Extending a lower bound as orbitals are added: 4 electrons in 6 orbitals of the singlet [CH]C1=NO1

The singlet C₂HNO (SMILES [CH]C1=NO1, with its heavy atoms numbered from the left). Bond lengths in Å: C1–C2 1.28; C1–H 1.06. We keep 4 electrons in 6 localized RHF/6-31G orbitals, and freeze the other 24. Filled in the mean field: 1 = σ(C1–H), 2 = π(C1–C2). Empty: 3 = p(C1), 4 = σ*(C1–H), 5 = outer sp(C1), 6 = outer σ(C1–H). Outer orbitals lie beyond the valence shells.

Let a_p and b_p remove an up and a down electron from orbital p, and E_pq = a_p†a_q + b_p†b_q. Then H = Σ h_pq E_pq + ½ Σ (pq|rs) (E_pq E_rs − δ_qr E_ps) is defined by these rounded integrals, with h_pq = h_qp and (pq|rs) = (qp|rs) = (rs|pq). Any others are set to zero. That can drop small repulsion integrals, apart from their mean field, which we add to h. With that and the rounding, this H is only a model of the active space. Energies are in millihartree.
h11 = −2363, h22 = −1848, h33 = −1782, h44 = −1391, h55 = −938, h66 = −820, h12 = 82, h13 = 4, h14 = −190, h15 = 27, h16 = 226, h24 = 40, h25 = −266, h26 = 17, h34 = −20, h36 = −20, h45 = −8, h46 = 113, h56 = −23
(11|11) = 697, (11|22) = 438, (11|33) = 492, (11|44) = 652, (11|55) = 417, (11|66) = 516, (22|22) = 527, (22|33) = 482, (22|44) = 420, (22|55) = 465, (22|66) = 331, (33|33) = 563, (33|44) = 466, (33|55) = 436, (33|66) = 359, (44|44) = 669, (44|55) = 406, (44|66) = 507, (55|55) = 466, (55|66) = 325, (66|66) = 458
(12|12) = 32, (13|13) = 47, (14|14) = 157, (15|15) = 13, (16|16) = 83, (23|23) = 33, (24|24) = 21, (25|25) = 86, (26|26) = 9, (34|34) = 30, (35|35) = 14, (36|36) = 12, (45|45) = 16, (46|46) = 64, (56|56) = 22
(11|12) = −18, (11|13) = −4, (11|14) = 16, (11|15) = −17, (11|16) = −143, (11|24) = −14, (11|25) = 84, (11|46) = 58, (11|56) = 12, (22|12) = −18, (22|14) = 98, (22|15) = −7, (22|16) = −38, (22|24) = −12, (22|25) = 106, (22|26) = −11, (22|34) = −4, (22|45) = −12, (22|46) = 4, (22|56) = 4, (33|12) = −13, (33|14) = 114, (33|15) = −7, (33|16) = −52, (33|24) = −9, (33|25) = 110, (33|26) = −10, (33|45) = −7, (44|12) = −18, (44|14) = −27, (44|15) = −17, (44|16) = −138, (44|24) = −13, (44|25) = 85, (44|26) = −4, (44|46) = 71, (44|56) = 12, (55|12) = −28, (55|14) = 80, (55|16) = −36, (55|24) = −16, (55|25) = 78, (55|26) = −15, (55|45) = −15, (55|56) = 18, (66|12) = −6, (66|14) = −51, (66|15) = −11, (66|16) = −84, (66|24) = −6, (66|25) = 29, (66|45) = 6, (66|46) = 62, (66|56) = 5
(12|15) = 7, (12|16) = 6, (12|24) = 23, (12|25) = −4, (12|26) = 7, (12|45) = 17, (12|56) = −18, (13|23) = −18, (13|34) = 33, (13|36) = 9, (14|16) = 18, (14|24) = −4, (14|25) = 54, (14|26) = −5, (14|45) = −11, (14|46) = −66, (14|56) = −5, (15|16) = 7, (15|24) = 11, (15|25) = −9, (15|26) = −6, (15|45) = 8, (16|25) = −25, (16|46) = −45, (16|56) = −6, (23|34) = −13, (23|35) = 10, (23|36) = −5, (24|25) = −5, (24|45) = 14, (24|56) = −9, (25|45) = −5, (25|46) = −9, (25|56) = −7, (26|56) = −10, (34|35) = −4, (45|56) = −8, (46|56) = 6

We have numbered the empty orbitals roughly in order of falling occupation, from a preliminary diagonalization of the whole active space. We begin with orbitals 1 to 5, dropping every term of H that has another, and then bring back orbital 6. H, E₀, the operators and the sums over orbitals always refer to the orbitals kept so far.

E₀ is the lowest energy of this finite-basis H for 4 electrons with total spin 0. ⟨H⟩ is linear in the moments γ_pq = ⟨E_pq⟩ and Γ(pq|rs) = ⟨E_pq E_rs⟩ − δ_qr γ_ps, the spin-free one- and two-electron reduced density matrices (RDMs). As H is real, we can take the state to be real, with γ_pq = γ_qp and Γ(pq|rs) = Γ(rs|pq) = Γ(qp|sr). Minimizing ⟨H⟩ over all values of the moments that meet a chosen set of necessary conditions is a semidefinite program, and gives a lower bound (the variational 2-RDM method, or bootstrap).

Our operators are the excitations E_pq, the triplet excitations M_pq = √6 b_p†a_q, the singlet pairs S_pq = b_q a_p + b_p a_q, the triplet pairs T_pq = √6 a_q a_p, the hole pairs S† and T†, and c_p = √2 a_p and c†. The square roots only clear fractions. Averaging a state over all directions of its spin leaves γ and Γ unchanged, so we always do so, for trial states too. Then γ and Γ determine the averages of our operators' products. Normal ordering gives
⟨E_pq†E_rs⟩ = δ_pr γ_qs + Γ(qp|rs)
⟨M_pq†M_rs⟩ = 3δ_pr γ_qs − Γ(qp|rs) − 2Γ(qs|rp)
⟨S_pq†S_rs⟩ = Γ(pr|qs) + Γ(ps|qr)
⟨T_pq†T_rs⟩ = Γ(pr|qs) − Γ(ps|qr)
For holes, add 2δ_pq w_rs + 2δ_rs w_pq − δ_ps w_rq − δ_rq w_ps to each Γ(pq|rs), where w = δ − γ.

The N-representability conditions that we impose are:
- Sum rules, two for the number of electrons and one for the total spin: Σ γ_pp = 4, Σ_r Γ(pq|rr) = 3γ_pq and Σ_r Γ(pr|rq) = 0.
- Box bounds: 0 ≤ γ_pp ≤ 2, 0 ≤ Γ(pp|qq) ≤ 4, and any other γ is within ±1 and Γ within ±2.
- ⟨A†A⟩ ≥ 0 for each single operator A above.
- The square O†O has ⟨O†O⟩ ≥ 0 for every real combination O of the operators in a chosen basis, so that their moment matrix ⟨A†B⟩ is positive semidefinite. It has a block for each type of operator, and the constant 1 counts as type E. Complete blocks give the P (S, T), Q (S†, T†) and G (E, M) conditions.

This H is small enough to diagonalize, so we do that first. To make a trial state, we take the main kets of the exact lowest state, and optimize and round their amplitudes. This trial state, which we don't normalize, gives an upper bound. In its kets, pq creates the singlet pair a_p†b_q† + a_q†b_p†, and pp creates a_p†b_p†.
ψ = 200|11 22⟩ − 16|11 33⟩ − 16|22 44⟩ − 9|11 55⟩ − 7|22 33⟩ − 3|12 33⟩ − 3|14 25⟩ − 2|11 44⟩ + 2|12 45⟩ + |33 44⟩
Its energy is U ≈ −5536.023, and its correlation energy, counted from its first ket, is 26. The orbitals hold 1.98, 1.98, 0.02, 0.01 and 0.01 electrons. By the gap we mean U minus the lower bound, and by a gain or loss a rise or fall of the lower bound. We also solve with complete blocks beforehand, and use that bound and E₀ to judge our progress and decide when to stop.

We start with these operators in the basis:
Complete blocks: E, M, S†, T†
The bound is then −5540.79.

At each step we look for single operators or small groups that would rule out the current minimizer, and shortlist them, mainly by cheap estimates that use ψ. We try each candidate by solving again, and keep the one that raises the bound most per operator. Those that we show or work through are picked afterwards: the winner, and a sample that favours large gains and violations. Choices are made before rounding, and ties or very near ties are broken arbitrarily. Gains, losses and computed bounds follow from the rounded gaps, so a very small gain or loss shows as zero. Moments, matrix entries, weights and other diagnostics are each rounded from unrounded values, so they can disagree in the last digits, or show as zero when small. Numbers are computed in floating point unless they are called proved. Proved bounds are rounded outwards, and the windows between them come from the printed numbers, as do percentages. By the minimizer we mean the optimal moments, taken near their analytic centre if they aren't unique.

The dual solution is a certificate: it writes ⟨H⟩ as the bound plus nonnegative terms, such as weighted squares. A term's slack is its value in ψ, so the slacks add up to the gap and show where the bound, or ψ, falls short. In a tight certificate, an operator's square can therefore have a large weight only if the operator nearly annihilates ψ. A certificate's split into squares isn't unique, so squares that we quote in different places can come from different splits. If a square averages to −v at the minimizer, forcing it up to zero should raise the bound by about kv²/2, where k is its stiffness. A new operator often gains more than that, since it allows other squares too. One extra solve gives the stiffness of every square: 1/k = gᵀ(∇²Φ)⁻¹g, where g is the gradient of that average with respect to the independent moments, and Φ = −μ Σ log det is the interior-point solver's barrier, summed over the blocks and scalar inequalities, at the central path's point with μ = gap/200.

Step 1. The gap is 4.77. We try 22 candidates, and show 7.
Terms with most slack, taking at most one from each block: the square of M22 − 0.86 M12 + 0.77 M11 − 0.62 M21 + … with weight 24 has 0.8; the square of E14 − 0.59 E44 − 0.49 E11 + 0.88 + … with weight 227 has 0.8.
(a) The minimizer has Γ(34|34) = −0.012 (0.007 in ψ; coefficient 30 in ⟨H⟩, counting every term with this moment), Γ(11|11) = 1.98, Γ(13|13) = −0.10, Γ(14|14) = −0.18, Γ(33|33) = 0.016 and Γ(44|44) = 0.012. For O = S44 + 0.7 S33 + 0.1 S11,
⟨O†O⟩ = 2Γ(44|44) + 0.98Γ(33|33) + 0.02Γ(11|11) + 2.8Γ(34|34) + 0.4Γ(14|14) + 0.28Γ(13|13) = 0.024 + 0.016 + 0.040 − 0.034 − 0.072 − 0.028 = −0.054, against 0.018 in ψ.
Adding S11, S33 and S44 would give the enlarged matrix the lowest eigenvalue −0.037, whose eigenvector's square has stiffness 960, which suggests a gain of 0.66. They gain 0.70.
(b) The minimizer has Γ(12|45) = −0.008 (−0.001 in ψ; coefficient 34 in ⟨H⟩). For A = T14 and B = T25,
⟨A†A⟩ = Γ(11|44) − Γ(14|41) = 0
⟨A†B⟩ = Γ(12|45) − Γ(15|42) = −0.008, ⟨B†B⟩ = Γ(22|55) − Γ(25|52) = 0
So O = A + B has ⟨O†O⟩ = −0.016, against 0.0006 in ψ.
Adding T14 and T25 would give eigenvalue −0.0076 and stiffness 16000, so we expect 0.46. They gain 0.57.
Gains from other candidates: S11, S22, S33 and S44 → 1.19; S14 and S25 → 0.21; S22 and S55 → 0.40; S33 and S55 → 0.03; T12 and T45 → 0.02.
We keep S11, S22, S33 and S44. To see why S44 and S11 go together, note that S44|22 44⟩ = S11|11 22⟩. These kets have amplitudes −16 and 200 in ψ, so they cancel in S44 + 0.08 S11. Its square averages to 0.00045 in ψ, against 0.026 for S44 alone. The new certificate has S11 in the square of S44 + 0.26 S33 + 0.1 S11 + 0.04 S22, with weight 88, and its cross terms with S11 supply 35 of the coefficient 157 of Γ(14|14) in ⟨H⟩.

With 4 operators added, the gap is 3.58. We stop here, and accept this gap against the 1.896 that complete blocks would leave. We try removing each operator in turn, and drop 25 that add little. We keep these, with a gap of 3.78:
Block E: all but E24, E35, E53 and E55
Block M: all but M13, M31, M33, M51 and M54
Block S: S11, S22, S33, S44
Block S†: all but S13†, S15†, S23†, S25†, S34† and S35†

The sum-of-squares certificate for the conditions that we chose, rounded to rational numbers and verified in exact arithmetic, proves E₀ ≥ −5539.80.

With the trial state, we have proved −5539.80 ≤ E₀ ≤ −5536.02, a window of 3.78, or 15% of ψ's correlation energy. Our earlier diagonalization gave E₀ ≈ −5536.41, so the lower bound is off by 3.39 and the upper by 0.39.

Now bring back orbital 6, outer σ(C1–H). That can lower E₀, so the last lower bound need not hold.

As before, we first diagonalize H, solve with complete blocks, and make a trial state:
ψ = 500|11 22⟩ − 40|22 44⟩ − 39|11 33⟩ − 23|11 55⟩ − 16|22 33⟩ − 15|22 66⟩ − 9|12 33⟩ − 9|14 25⟩ − 5|11 44⟩ + 5|16 25⟩ + 4|12 45⟩ + 4|33 44⟩ + 3|44 55⟩ − 2|12 55⟩ − 2|12 56⟩ − 2|22 55⟩ + |14 26⟩ − |22 56⟩
Its energy is U ≈ −5539.910, and its correlation energy, counted from its first ket, is 30. The orbitals hold 1.98, 1.98, 0.02, 0.02, 0.01 and 0.00 electrons, each rounded separately.

With the basis that we have, the bound is −10161.

No operator in the basis acts on the new orbital yet. So for as long as box bounds account for over 30% of the gap, we try whole classes of operators that do, and keep the class that gains most per operator if it closes at least a fifth of the gap. The gap is 4621.
Slack in each block or other part of the certificate, leaving out any that rounds to zero: box bounds 4599, single operators 2, E 9, M 8, S 1, S† 2.
Terms with most slack: 132(2 − Γ(14|64)) has 264; 125(2 − Γ(16|44)) has 251.
The off-diagonal moments that lower the minimizer's energy most, relative to ψ, are Γ(11|16) = 2 (0.00 in ψ; coefficient −286 in ⟨H⟩), Γ(16|44) = 2 (0.00 in ψ; coefficient −276 in ⟨H⟩), Γ(16|66) = 2 (0.00 in ψ; coefficient −168 in ⟨H⟩) and Γ(44|46) = −2 (0.00 in ψ; coefficient 142 in ⟨H⟩).
add | gain
E16, E26, E36, E46, E56 | 3437
E16, E26, E36, E46, E56, E61, E62, E63, E64, E65, E66 | 4601
E61, E62, E63, E64, E65 | 3249
M16, M26, M36, M46, M56 | 2815
M16, M26, M36, M46, M56, M61, M62, M63, M64, M65, M66 | 4549
M61, M62, M63, M64, M65 | 2596
S16, S26, S36, S46, S56, S66 | 1754
S16†, S26†, S36†, S46†, S56†, S66† | 2346
T16, T26, T36, T46, T56 | 34
T16†, T26†, T36†, T46†, T56† | 9
We keep E16, E26, E36, E46 and E56.

The gap is 1184.
Terms with most slack: 124(2 + Γ(46|66)) has 248; 90(2 − Γ(16|46)) has 180.
Off the diagonal, the energy is lowered most by Γ(16|66) = 1.60 (0.00 in ψ; coefficient −168 in ⟨H⟩), Γ(46|66) = −2 (0.00 in ψ; coefficient 124 in ⟨H⟩), Γ(16|46) = 2 (0.00 in ψ; coefficient −90 in ⟨H⟩) and Γ(16|16) = −2 (−0.06 in ψ; coefficient 83 in ⟨H⟩).
add | gain
E61, E62, E63, E64, E65 | 854
E61, E62, E63, E64, E65, E66 | 1164
M16, M26, M36, M46, M56 | 504
M16, M26, M36, M46, M56, M61, M62, M63, M64, M65, M66 | 1168
M61, M62, M63, M64, M65 | 507
S16, S26, S36, S46, S56, S66 | 785
S16†, S26†, S36†, S46†, S56†, S66† | 753
T16, T26, T36, T46, T56 | 7
T16†, T26†, T36†, T46†, T56† | 0
We keep E61, E62, E63, E64, E65 and E66.

Step 1. The gap is 19.96. We try 30 candidates, and show 10.
Slack by part: box bounds 0.2, single operators 0.9, E 16.0, M 1.4, S 0.3, S† 1.2.
Terms with most slack: the square of E16 + 0.4 E14 − 0.37 E44 + 0.7 + … with weight 335 has 6.
(a) The minimizer has Γ(24|65) = 0.17 (0.00 in ψ; coefficient −18 in ⟨H⟩), γ44 = 0.02, γ66 = 0.01, Γ(24|42) = −0.02 and Γ(56|65) = 0.01. For O = E24 − E56,
⟨O†O⟩ = [γ44 + Γ(24|42)] + [γ66 + Γ(56|65)] − 2Γ(24|65) = 0.00 + 0.02 − 0.34 = −0.32, against 0.003 in ψ.
Adding E24 would give eigenvalue −0.25 and stiffness 29, so we expect 0.91. It gains 7.04.
(b) The minimizer has Γ(24|56) = 0.14 (0.00 in ψ; coefficient −18 in ⟨H⟩), γ55 = 0.01, Γ(22|66) = 0.01, Γ(26|54) = 0.00, Γ(26|62) = −0.01, Γ(44|55) = 0.01 and Γ(45|54) = 0.00. For O = M26 + M45,
⟨O†O⟩ = [3γ66 − 2Γ(22|66) − Γ(26|62)] + [3γ55 − 2Γ(44|55) − Γ(45|54)] − 2[2Γ(24|56) + Γ(26|54)] = 0.02 + 0.01 − 0.56 = −0.53, against 0.018 in ψ.
Adding M26 would give eigenvalue −0.28 and stiffness 22, so we expect 0.86. It gains 2.71.
(c) The minimizer has Γ(25|64) = 0.00. For O = T26 − T45,
⟨O†O⟩ = [Γ(22|66) − Γ(26|62)] + [Γ(44|55) − Γ(45|54)] − 2[Γ(24|65) − Γ(25|64)] = 0.02 + 0.01 − 0.34 = −0.31, against 0.009 in ψ.
Adding T26 and T45 would give eigenvalue −0.16 and stiffness 230, so we expect 2.9. They gain 1.72.
Gains from other candidates: M16 → 0.83; M46 → 4.96; M64 → 2.48; M65 → 1.50; S46 → 0.47; S66 → 5.91; S66† → 2.78.
We keep E24, which moves an electron from σ*(C1–H) to π(C1–C2). Since E24 takes an electron from the nearly empty σ*(C1–H), it nearly annihilates ψ, and its square averages to only 0.0006 there. The new certificate has E24 in the square of E26 + 0.81 E12 + 0.66 E24 − 0.32 E56 + …, with weight 43, and its cross terms with E24 supply all of the coefficient −18 of Γ(24|65) in ⟨H⟩.

Step 2. The gap is 12.92. We try 30 candidates, and show 12.
Terms with most slack: the square of E16 + 0.4 E14 − 0.31 E44 + 0.54 + … with weight 393 has 4.5.
(a) The minimizer has Γ(12|45) = −0.012 (−0.001 in ψ; coefficient 34 in ⟨H⟩), Γ(11|44) = 0.002, Γ(14|41) = 0.002, Γ(15|42) = 0.001, Γ(22|55) = 0.003 and Γ(25|52) = 0.003. For O = T14 + T25,
⟨O†O⟩ = [Γ(11|44) − Γ(14|41)] + [Γ(22|55) − Γ(25|52)] + 2[Γ(12|45) − Γ(15|42)] = 0.000 + 0.000 − 0.026 = −0.026, against 0.0003 in ψ.
Adding T14 and T25 would give eigenvalue −0.013 and stiffness 4500, so we expect 0.38. They gain 0.69.
(b) The minimizer has Γ(14|61) = 0.010 (−0.001 in ψ; coefficient 36 in ⟨H⟩), Γ(16|61) = 0.010 (0.001 in ψ; coefficient 83 in ⟨H⟩), Γ(11|46) = −0.001 and Γ(11|66) = 0.010. For O = T14 + T16,
⟨O†O⟩ = [Γ(11|44) − Γ(14|41)] + [Γ(11|66) − Γ(16|61)] + 2[Γ(11|46) − Γ(14|61)] = 0.000 + 0.000 − 0.022 = −0.022, against 0.0007 in ψ.
Adding T14 and T16 would give eigenvalue −0.011 and stiffness 4700, so we expect 0.28. They gain 0.40.
(c) The minimizer has Γ(16|16) = −0.18 (−0.06 in ψ; coefficient 83 in ⟨H⟩), Γ(11|11) = 1.96, Γ(14|14) = −0.19, Γ(44|44) = 0.02, Γ(46|46) = 0.001 and Γ(66|66) = 0. For O = S66 + 0.6 S44 + 0.1 S11,
⟨O†O⟩ = 2Γ(66|66) + 0.72Γ(44|44) + 0.02Γ(11|11) + 2.4Γ(46|46) + 0.4Γ(16|16) + 0.24Γ(14|14) = 0.000 + 0.014 + 0.039 + 0.002 − 0.072 − 0.046 = −0.063, against 0.0021 in ψ.
Adding S66 would give eigenvalue −0.089 and stiffness 440, so we expect 1.7. It gains 3.60.
Gains from other candidates: E53 → 0.08; M16 and M61 → 3.78; M33 → 0.51; M66 → 0.51; S14 → 0.08; S25 → 0.02; S45 → 0.11; S46† → 0.12; S66† → 2.71.
We keep S66, which takes a singlet pair from outer σ(C1–H). Since S66 takes an electron from the nearly empty outer σ(C1–H), it nearly annihilates ψ, and its square averages to only 0.0035 there. The new certificate has S66 in the square of S66 + 0.47 S44 + 0.14 S33 + 0.11 S11 + …, with weight 92, and its cross terms with S66 supply 40 of the coefficient 83 of Γ(16|16) in ⟨H⟩.

Step 3. The gap is 9.32. We try 30 candidates, and show 7.
Slack by part: box bounds 0.1, single operators 0.6, E 6.3, M 1.1, S 0.6, S† 0.6.
Off the diagonal, the energy is lowered most by Γ(16|16) = −0.11 (−0.06 in ψ; coefficient 83 in ⟨H⟩), Γ(14|14) = −0.179 (−0.159 in ψ; coefficient 157 in ⟨H⟩) and Γ(14|22) = −0.012 (0.000 in ψ; coefficient 196 in ⟨H⟩).
add | lowest eigenvector of the enlarged matrix | eigenvalue −v | eigenvector's square in ψ | k | kv²/2 | gain
M16 | 0.7 M16 + 0.6 M14 + 0.2 M11 − 0.1 M21 + … | −0.045 | 0.0080 | 55 | 0.06 | 0.98
M61 | 0.8 M25 − 0.5 M14 − 0.2 M15 + 0.04 M61 + … | −0.010 | 0.0087 | 4400 | 0.22 | 0.42
M66 | 0.7 M66 + 0.3 M21 + 0.3 M12 + 0.3 M11 + … | −0.016 | 0.0092 | 960 | 0.12 | 0.86
S46 | 0.7 S46 + 0.5 S66 + 0.4 S44 + 0.2 S33 + … | −0.026 | 0.0056 | 2300 | 0.78 | 1.12
S55 | 0.8 S55 + 0.6 S33 + 0.1 S22 + 0.05 S11 + … | −0.041 | 0.0047 | 490 | 0.41 | 0.47
S66† | S11† + 0.1 S12† + 0.09 S44† + 0.06 S66† + … | −0.012 | 0.0054 | 11000 | 0.79 | 0.71
T14, T16 | 0.7 T14 + 0.7 T16 | −0.0053 | 0.00035 | 7600 | 0.11 | 0.16
We keep S46, which takes a singlet pair from σ*(C1–H) and outer σ(C1–H).

Step 4. The gap is 8.20. We try 29 candidates.
As a check, we then solve for each operator not yet in block M, with these gains: M13 → 0.02; M16 → 0.20; M26 → 0.18; M31 → 0.00; M33 → 0.69; M36 → 0.15; M46 → 0.43; M51 → 0.02; M54 → 0.03; M56 → 0.02; M61 → 0.33; M62 → 0.06; M63 → 0.06; M64 → 0.04; M65 → 0.09; M66 → 0.69.
And for each not yet in block S: S12 → 0.13; S13 → 0.06; S14 → 0.32; S15 → 0.05; S16 → 0.18; S23 → 0.00; S24 → 0.04; S25 → 0.04; S26 → 0.02; S34 → 0.06; S35 → 0.00; S36 → 0.12; S45 → 0.06; S55 → 0.50; S56 → 0.07.
And for each not yet in block S†: S13† → 0.04; S15† → 0.00; S16† → 0.01; S23† → 0.01; S25† → 0.00; S26† → 0.03; S34† → 0.00; S35† → 0.00; S36† → 0.00; S46† → 0.01; S56† → 0.01; S66† → 0.55.
The best of these is also the best of our candidates. We keep M33, which flips the spin in p(C1).

Step 5. The gap is 7.51. We try 30 candidates, and show 11.
Terms with most slack: the square of E16 + 0.91 E14 − 0.57 E44 + 1.05 + … with weight 189 has 1.2; the square of M12 + 0.86 M21 − 0.64 M22 − 0.59 M33 + … with weight 10 has 0.5.
(a) The minimizer has Γ(11|11) = 1.966 (1.977 in ψ) and Γ(13|13) = −0.10 (−0.06 in ψ; coefficient 47 in ⟨H⟩). For A = S11†, B = S44†, C = S33† and D = S66†,
⟨A†A⟩ = 4 − 4γ11 + 2Γ(11|11) = 0.0434
⟨A†B⟩ = 2Γ(14|14) = −0.351, ⟨B†B⟩ = 4 − 4γ44 + 2Γ(44|44) = 3.95
⟨A†C⟩ = 2Γ(13|13) = −0.204, ⟨B†C⟩ = 2Γ(34|34) = 0.03, ⟨C†C⟩ = 4 − 4γ33 + 2Γ(33|33) = 3.95
⟨A†D⟩ = 2Γ(16|16) = −0.181, ⟨B†D⟩ = 2Γ(46|46) = 0.02, ⟨C†D⟩ = 2Γ(36|36) = 0.01, ⟨D†D⟩ = 4 − 4γ66 + 2Γ(66|66) = 3.99
So O = A + 0.1B + 0.05C + 0.04D has ⟨O†O⟩ = −0.0054, against 0.0039 in ψ.
Adding S66† would give eigenvalue −0.0079 and stiffness 15000, so we expect 0.47. It gains 0.42.
(b) The minimizer has Γ(15|26) = 0.07 (−0.01 in ψ; coefficient −12 in ⟨H⟩). For A = M25, B = M52 and C = M61,
⟨A†A⟩ = 3γ55 − 2Γ(22|55) − Γ(25|52) = 0.0181
⟨A†B⟩ = −3Γ(25|25) = 0.305, ⟨B†B⟩ = 3γ22 − 2Γ(22|55) − Γ(25|52) = 5.90
⟨A†C⟩ = −2Γ(15|26) − Γ(16|25) = −0.215, ⟨B†C⟩ = −2Γ(12|56) − Γ(16|52) = −0.01, ⟨C†C⟩ = 3γ11 − 2Γ(11|66) − Γ(16|61) = 5.91
So O = A − 0.05B + 0.04C has ⟨O†O⟩ = −0.0054, against 0.0083 in ψ.
Adding M61 would give eigenvalue −0.0087 and stiffness 3300, so we expect 0.12. It gains 0.43.
Gains from other candidates: M36 → 0.12; M46 → 0.42; S13 → 0.03; S23 → 0.01; S36 → 0.04; S55 → 0.40; S13† and S66† → 0.47; T14 and T16 → 0.55; T16 and T25 → 0.16.
We keep M61, which moves an electron from σ(C1–H) to outer σ(C1–H) and flips its spin.

Step 6. The gap is 7.08. We try 30 candidates, and show 6.
add | eigenvector | −v | in ψ | k | kv²/2 | gain
M16 | 0.7 M16 + 0.6 M35 − 0.1 M12 + 0.1 M11 + … | −0.034 | 0.012 | 0.27 | <0.01 | 0.54
M36 | 0.7 M36 − 0.4 M33 + 0.4 M55 + 0.3 M34 + … | −0.040 | 0.0074 | 0.39 | <0.01 | 0.13
M46 | 0.6 M46 − 0.5 M22 + 0.4 M44 − 0.3 M43 + … | −0.019 | 0.0076 | 6.7 | <0.01 | 0.46
S36 | 0.7 S33 + 0.7 S36 − 0.2 S46 + 0.2 S44 + … | −0.012 | 0.0028 | 190 | 0.01 | 0.04
S66† | S11† + 0.09 S44† + 0.09 S12† + 0.04 S66† + … | −0.0075 | 0.0042 | 16000 | 0.45 | 0.40
T14, T16 | 0.7 T14 + 0.7 T16 | −0.010 | 0.0004 | 11000 | 0.55 | 0.67
We keep M16, which moves an electron from outer σ(C1–H) to σ(C1–H) and flips its spin. Note that M16|22 66⟩ = −M61|11 22⟩. These kets have amplitudes −15 and 500 in ψ, so they cancel in M16 − 0.03 M61. Its square averages to 0.00019 in ψ, against 0.0054 for M16 alone. The new certificate has M16 in the square of M16 + 0.35 M44 + 0.29 M14 + 0.2 M11 + …, with weight 76.

Step 7. The gap is 6.54. We try 30 candidates, and show 10.
Slack by part: single operators 0.3, E 3.6, M 1.7, S 0.4, S† 0.5.
Off the diagonal, the energy is lowered most by Γ(14|14) = −0.173 (−0.159 in ψ; coefficient 157 in ⟨H⟩), Γ(13|13) = −0.11 (−0.06 in ψ; coefficient 47 in ⟨H⟩), Γ(16|16) = −0.084 (−0.059 in ψ; coefficient 83 in ⟨H⟩) and Γ(14|22) = −0.009 (0.000 in ψ; coefficient 196 in ⟨H⟩).
add | eigenvector | −v | in ψ | k | kv²/2 | gain
M36 | 0.7 M36 + 0.4 M34 − 0.3 M33 + 0.3 M55 + … | −0.031 | 0.0090 | 0.30 | <0.01 | 0.17
M46 | 0.6 M46 − 0.5 M22 + 0.4 M44 − 0.2 M43 + … | −0.017 | 0.0063 | 11 | <0.01 | 0.45
S14 | 0.7 S33 + 0.6 S14 − 0.3 S66 + 0.06 S22 + … | −0.0085 | 0.0036 | 2400 | 0.09 | 0.17
S34 | 0.8 S46 + 0.6 S34 − 0.2 S66 + 0.1 S44 + … | −0.0016 | 0.0014 | 960 | <0.01 | 0.01
S35 | 0.7 S66 + 0.6 S33 − 0.3 S44 + 0.3 S35 + … | −0.00071 | 0.0031 | 3300 | <0.01 | 0.01
S36 | 0.7 S33 + 0.6 S36 − 0.3 S46 + 0.2 S44 + … | −0.0060 | 0.0027 | 190 | <0.01 | 0.03
S55 | 0.8 S55 + 0.6 S33 + 0.2 S44 + 0.1 S66 + … | −0.035 | 0.0052 | 540 | 0.33 | 0.36
S23† | 0.8 S11† + 0.5 S23† + 0.1 S12† + 0.1 S14† + … | −0.0021 | 0.0074 | 570 | <0.01 | 0.01
S66† | S11† + 0.3 S22† + 0.09 S44† + 0.04 S66† + … | −0.0065 | 0.0053 | 18000 | 0.38 | 0.34
T14, T16 | 0.7 T14 + 0.7 T16 | −0.012 | 0.0004 | 12000 | 0.86 | 0.87
We keep M46, which moves an electron from outer σ(C1–H) to σ*(C1–H) and flips its spin. The new certificate has M46 in the square of M16 + 0.99 M44 + 0.81 M46 − 0.63 M22 + …, with weight 29, and its cross terms with M46 supply 140 of the coefficient 226 of γ46 in ⟨H⟩.

Step 8. The gap is 6.09. We try 29 candidates, and show 9.
add | eigenvector | −v | in ψ | k | kv²/2 | gain
M36 | 0.7 M36 + 0.3 M34 + 0.3 M55 − 0.3 M33 + … | −0.023 | 0.0081 | 0.59 | <0.01 | 0.11
M51 | 0.6 M14 + 0.5 M16 − 0.4 M25 − 0.03 M51 + … | −0.0025 | 0.0052 | 3300 | 0.01 | 0.05
M64 | 0.7 M46 + 0.4 M64 + 0.3 M16 − 0.3 M55 + … | −0.010 | 0.0030 | 2200 | 0.11 | 0.53
S26 | 0.7 S26 + 0.7 S66 + 0.1 S44 + 0.1 S46 + … | −0.0043 | 0.0019 | 1500 | 0.01 | 0.02
S36 | 0.6 S33 + 0.5 S36 − 0.5 S46 − 0.3 S66 + … | −0.0034 | 0.0010 | 320 | <0.01 | 0.02
S55 | 0.8 S55 + 0.6 S33 + 0.2 S44 + 0.09 S22 + … | −0.036 | 0.0049 | 540 | 0.35 | 0.39
S13† | 0.8 S11† − 0.5 S13† + 0.3 S12† − 0.1 S14† + … | −0.0081 | 0.0091 | 620 | 0.02 | 0.04
S66† | S11† + 0.2 S22† + 0.09 S44† + 0.04 S66† + … | −0.0069 | 0.0050 | 18000 | 0.43 | 0.34
T14, T16 | 0.7 T14 + 0.7 T16 | −0.0062 | 0.00035 | 18000 | 0.35 | 0.48
We keep M64, which moves an electron from σ*(C1–H) to outer σ(C1–H) and flips its spin. The new certificate has M64 in the square of M46 − 0.46 M11 + 0.44 M64 + 0.37 M16 + …, with weight 81, and its cross terms with M64 supply −79 of the coefficient −90 of Γ(16|46) in ⟨H⟩.

Step 9. The gap is 5.56. We try 29 candidates, and show 10.
add | eigenvector | −v | in ψ | k | kv²/2 | gain
M36 | 0.7 M36 + 0.3 M55 + 0.3 M35 − 0.3 M11 + … | −0.015 | 0.0092 | 0.79 | <0.01 | 0.05
M51 | 0.5 M16 + 0.5 M14 − 0.4 M25 − 0.03 M51 + … | −0.0024 | 0.0052 | 4100 | 0.01 | 0.07
S14 | 0.7 S33 + 0.6 S14 − 0.2 S66 − 0.09 S44 + … | −0.0079 | 0.0039 | 2400 | 0.07 | 0.14
S23 | 0.7 S23 + 0.6 S44 + 0.3 S33 + 0.1 S66 + … | −0.0030 | 0.0026 | 570 | <0.01 | 0.00
S26 | 0.7 S26 + 0.6 S66 + 0.2 S33 + 0.2 S44 + … | −0.0040 | 0.0020 | 1700 | 0.01 | 0.03
S35 | 0.8 S44 + 0.5 S46 − 0.3 S35 + 0.3 S33 + … | −0.00084 | 0.00092 | 3000 | <0.01 | 0.00
S55 | 0.8 S55 + 0.6 S33 + 0.1 S44 + 0.1 S46 + … | −0.037 | 0.0041 | 580 | 0.40 | 0.40
S66† | S11† + 0.2 S22† + 0.09 S24† + 0.04 S66† + … | −0.0060 | 0.0041 | 21000 | 0.38 | 0.30
T14, T15, T25 | 0.7 T14 + 0.7 T25 − 0.2 T15 | −0.0087 | 0.00049 | 6200 | 0.23 | 0.34
T14, T25 | 0.7 T14 + 0.7 T25 | −0.0077 | 0.00016 | 7300 | 0.22 | 0.30
We keep S55, which takes a singlet pair from outer sp(C1). Note that S55|11 55⟩ = S22|11 22⟩. These kets have amplitudes −23 and 500 in ψ, so they cancel in S55 + 0.046 S22. Its square averages to 0.00023 in ψ, against 0.0086 for S55 alone. The new certificate has S55 in the square of S55 + 0.55 S33 + 0.54 S46 + 0.09 S22 + 0.05 S11 + …, with weight 16, and its cross terms with S55 supply 3.3 of the coefficient 13 of Γ(15|15) in ⟨H⟩.

In tables, O combines the new operators, and perhaps some already in the basis, so that its square has a negative average at the minimizer.

Steps 10 to 12, showing only what we keep:
step | gap | add | O | ⟨O†O⟩ | in ψ | gain
10 | 5.16 | S66† | S11† + 0.1 S44† + 0.05 S33† + 0.04 S66† | −0.0033 | 0.0039 | 0.30
11 | 4.86 | T14, T25 | T14 + T25 | −0.018 | 0.0003 | 0.66
12 | 4.20 | T16 | T16 − T25 | −0.0083 | 0.00061 | 0.37

With 24 operators added, the gap is 3.83. We stop here, and accept this gap against the 2.072 that complete blocks would leave. We try removing each operator in turn, and drop M42, M53, S14† and S24†, which add little. The gap is then 4.01.

The sum-of-squares certificate for the conditions that we chose, rounded to rational numbers and verified in exact arithmetic, proves E₀ ≥ −5543.93. These are some of its main squares:
weight | operator | slack
440 | E14 − 0.22 E44 + 0.2 E25 + 0.3 + … | 0.35
423 | E16 − 0.13 E25 − 0.12 E44 + 0.3 + … | 0.23
347 | E25 − 0.11 E15 − 0.08 E66 − 0.08 + … | 0.15
80 | S11† + 0.43 S22† − 0.24 S12† + 0.09 S44† + … | 0.17
63 | M25 + 0.58 M14 − 0.22 M11 − 0.21 M33 + … | 0.06
Note that S11†|22 44⟩ = S44†|11 22⟩. These kets have amplitudes −40 and 500 in ψ, so they cancel in S11† + 0.08 S44†. Its square averages to 0.0078 in ψ, against 0.033 for S11† alone.

With the trial state, we have proved −5543.93 ≤ E₀ ≤ −5539.90, a window of 4.03, or 13% of ψ's correlation energy. Our earlier diagonalization gave E₀ ≈ −5540.19, so the lower bound is off by 3.74 and the upper by 0.29.

Here is a summary, with the gaps that complete blocks would leave, alone and with the T1 and T2 conditions (⟨O†O + OO†⟩ ≥ 0 for every cubic O):
orbitals | operators kept | gap | with P, Q and G | with T1 and T2 too
5 | 55 | 3.78 | 1.896 | 0.395
6 | 75 | 4.01 | 2.072 | 0.294